Delsarte–Yudin bounds for 134 particles on the sphere S⁴ with the Riesz repulsion 1/r⁵

N = 134 classical particles lie on the unit sphere in ℝ⁵, and r is the chord between two. The energy E sums 1/r⁵ over all 8911 pairs, and E₀ is its minimum.

Bounds are rounded outwards (lower ones down, upper ones up). Gaps come from the printed bounds.

With t = x·y = 1 − r²/2, a pair has f(t) = 1/(2 − 2t)^(5/2). The zonal polynomials of S⁴ are P₁ = t, P₂ = (5t² − 1)/4, P₃ = (7t³ − 3t)/4, P₄ = (21t⁴ − 14t² + 1)/8, P₅ = (33t⁵ − 30t³ + 5t)/8, P₆ = (429t⁶ − 495t⁴ + 135t² − 5)/64, … By the addition theorem, each structure factor S_k = 1 + (1/67) Σ_pairs P_k(t) is a sum of squares. For h = Σ c_k P_k,
E = 8978 c₀ − 67 h(1) + Σ_pairs (f − h) + 67 Σ_(k≥1) c_k S_k,
so E₀ ≥ 8978 c₀ − 67 h(1) if h ≤ f and c₁, c₂, … ≥ 0.

Where should h touch f? The uniform moments are ⟨t^j⟩ = 0, 1/5, 0, 3/35, 0, 1/21, 0, 1/33, 0, … If S₁ to S_m vanished, a particle's 133 partners would have Σ t^j = 134⟨t^j⟩ − 1 = −1, 129/5, −1, 367/35, −1, 113/21, −1, 101/33, −1, … up to j = m. Rule m, the Gauss or Radau quadrature for these sums, puts w partners at each root t of a polynomial. As f's derivatives are nonnegative, its Hermite interpolant there is an h ≤ f. Each has c_k ≥ 0, and proves E₀ ≥ 67 Σ w f. The last column is the rule's own 1 + Σ w P_(m+1)(t), which no real configuration can make negative. All entries are calculated from the unrounded t and w.
m | polynomial | t (w) | f(t) | lower bound | S_(m+1)
1 | 133t + 1 | −0.008 (133) | 0.1735 | 1546 | −32
2 | (t + 1)(165t − 31) | −1 (21.88), 0.188 (111.12) | 0.03125, 0.2974 | 2260 | −35
3 | 160t² + 5t − 31 | −0.456 (65.28), 0.425 (67.72) | 0.06910, 0.7046 | 3499 | −14
4 | (t + 1)(217t² − 52t − 31) | −1 (6.42), −0.277 (75.58), 0.516 (51) | 0.03125, 0.09599, 1.086 | 4211 | −15
5 | 399t³ + 35t² − 161t − 5 | −0.666 (29.51), −0.031 (69.34), 0.609 (34.15) | 0.04937, 0.1638, 1.847 | 5084 | −7.2
6 | (t + 1)(273t³ − 56t² − 91t + 8) | −1 (2.45), −0.529 (40.76), 0.085 (62.55), 0.649 (27.25) | 0.03125, 0.06112, 0.2209, 2.424 | 5522 | −6.7
7 | 441t⁴ + 105t³ − 259t² − 35t + 16 | −0.783 (13.6), −0.337 (46.15), 0.202 (51.44), 0.681 (21.82) | 0.04164, 0.08545, 0.3104, 3.071 | 5860 | −2.3
8 | (t + 1)(264t⁴ + 9t³ − 144t² − 3t + 8) | −1 (0.91), −0.701 (19.1), −0.262 (45.76), 0.240 (46.84), 0.689 (20.39) | 0.03125, 0.04684, 0.09886, 0.3508, 3.275 | 5939 | 0.69
At m = 9, 957t⁵ + 1155t⁴ − 450t³ − 630t² + 5t + 35 has a root outside (−1, 1). Rule 8 has S₁₀ = 7.9, S₁₁ = −0.64, S₁₂ = −2.3, S₁₃ = 0.41, S₁₄ = 2.4.

For an explicit h of degree 5, round the nodes to −0.7, −0.7, 0, 0, 0.6, 0.6 (doubled where h is tangent). Calculated unrounded and shown to 5 decimals, f's divided differences are
order 0: 0.04691, 0.04691, 0.17678, 0.17678, 1.74693, 1.74693
order 1: 0.06899, 0.18552, 0.44194, 2.61692, 10.9183
order 2: 0.16647, 0.36632, 3.62496, 13.83564
order 3: 0.2855, 2.50665, 17.01779
order 4: 1.70857, 11.16242
order 5: 7.27219
h = 0.04691 + 0.06899(t + 0.7) + 0.16647(t + 0.7)² + 0.2855(t + 0.7)²t + 1.70857(t + 0.7)²t² + 7.27219(t + 0.7)²t²(t − 0.6)
= 0.17678 + 0.44194t − 0.73465t² + 0.13224t³ + 7.52632t⁴ + 7.27219t⁵
= 0.67496 + 2.23009 P₁ + 3.42632 P₂ + 3.85333 P₃ + 2.86717 P₄ + 1.76295 P₅.
Here f − h = (t + 0.7)²t²(t − 0.6)² f⁽⁶⁾(ξ)/720 ≥ 0, h(1) = 14.81482 and E₀ ≥ 5067.

Rule 8 violates S₁₁ ≥ 0. Linear programs go further, with h ≤ f proved in interval arithmetic.
degree | k > 8 held at S_k ≈ 0 | nearest shells t (w) with w ≥ 0.01, uncertified | lower bound | next S_k ≤ −0.002 (k ≤ 26) | seconds
11 | 11 | −0.258 (45.57), 0.241 (46.67), 0.689 (20.35) | 5941 | S₁₂ = −2.9 | 0.09
12 | 11, 12 | −0.154 (30.47), 0.258 (43.23), 0.691 (19.95) | 5957 | S₁₃ = −1.5 | 0.07
13 | 11, 12, 13 | −0.062 (23.66), 0.273 (39.79), 0.692 (19.69) | 5966 | S₁₄ = −0.90 | 0.1
14 | 11, 12, 13, 14 | −0.014 (21.95), 0.281 (37.53), 0.693 (19.58) | 5969 | S₂₁ = −0.24 | 0.1
26 | 11, 12, 13, 14, 21 | −0.008 (21.56), 0.282 (37.34), 0.693 (19.58) | 5970 | – | 0.2

The best of 367 numerical descents has, numerically, 72 kinds of site, with t from −0.988 to 0.766. Its verified energy gives 5970 ≤ E₀ ≤ 6097. Relative to the upper bound, the gap is 75% at degree 1, 63% at 2, 43% at 3, 31% at 4, 17% at 5, 9.4% at 6, 3.9% at 7, 2.6% at 8, 2.6% at 11, 2.3% at 12, 2.1% at 13, 2.1% at 14 and 2.1% at 26.

Of the remaining gap of 127, Σ (f − h) supplies 57.6% (all shares are uncertified, and from unrounded values). Here the trial's pairs are assigned to the relaxed optimum's nearest shell in t:
r | partners, relaxed | partners, trial | share of gap
0.784 | 19.6 | 19.84 | 47.8%
1.198 | 37.3 | 36.79 | 8.7%
1.420 | 21.6 | 23.31 | 0.4%
1.621 | 30.8 | 19.27 | 0.1%
1.669 | 5.90 | 17.33 | 0.1%
1.839 | 14.1 | 10.46 | 0.1%
1.914 | 3.17 | 5.49 | 0.2%
2.000 | 0.54 | 0.51 | 0.2%
The S_k supply 42.4%, with 9.7% from those that the next table leaves out. Forbidding P_k at degree 26 adds the last column to the relative gap. A 0 means zero within the solvers' tolerance.
k | c_k | relaxed S_k | trial S_k | share of gap | loss
1 | 3.21 | 0 | 7.4×10⁻⁵ | under 0.1% | 88%
2 | 5.74 | 0 | 0.0011 | 0.3% | 68%
6 | 4.12 | 0 | 0.018 | 4.0% | 13%
7 | 2.03 | 0 | 0.059 | 6.3% | 5.9%
8 | 0.595 | 0 | 0.25 | 8.0% | 0.64%
9 | 0 | 1.9 | 2.7 | 0% | 0
10 | 0 | 5.2 | 2.8 | 0% | 0
11 | 0.182 | 0 | 0.78 | 7.6% | 0.14%
12 | 0.273 | 0 | 0.45 | 6.5% | 0.47%

No slack term can exceed the gap, so a ground state has every r ≥ 0.36 (by interval bounds on the last f − h; the trial's least is 0.684).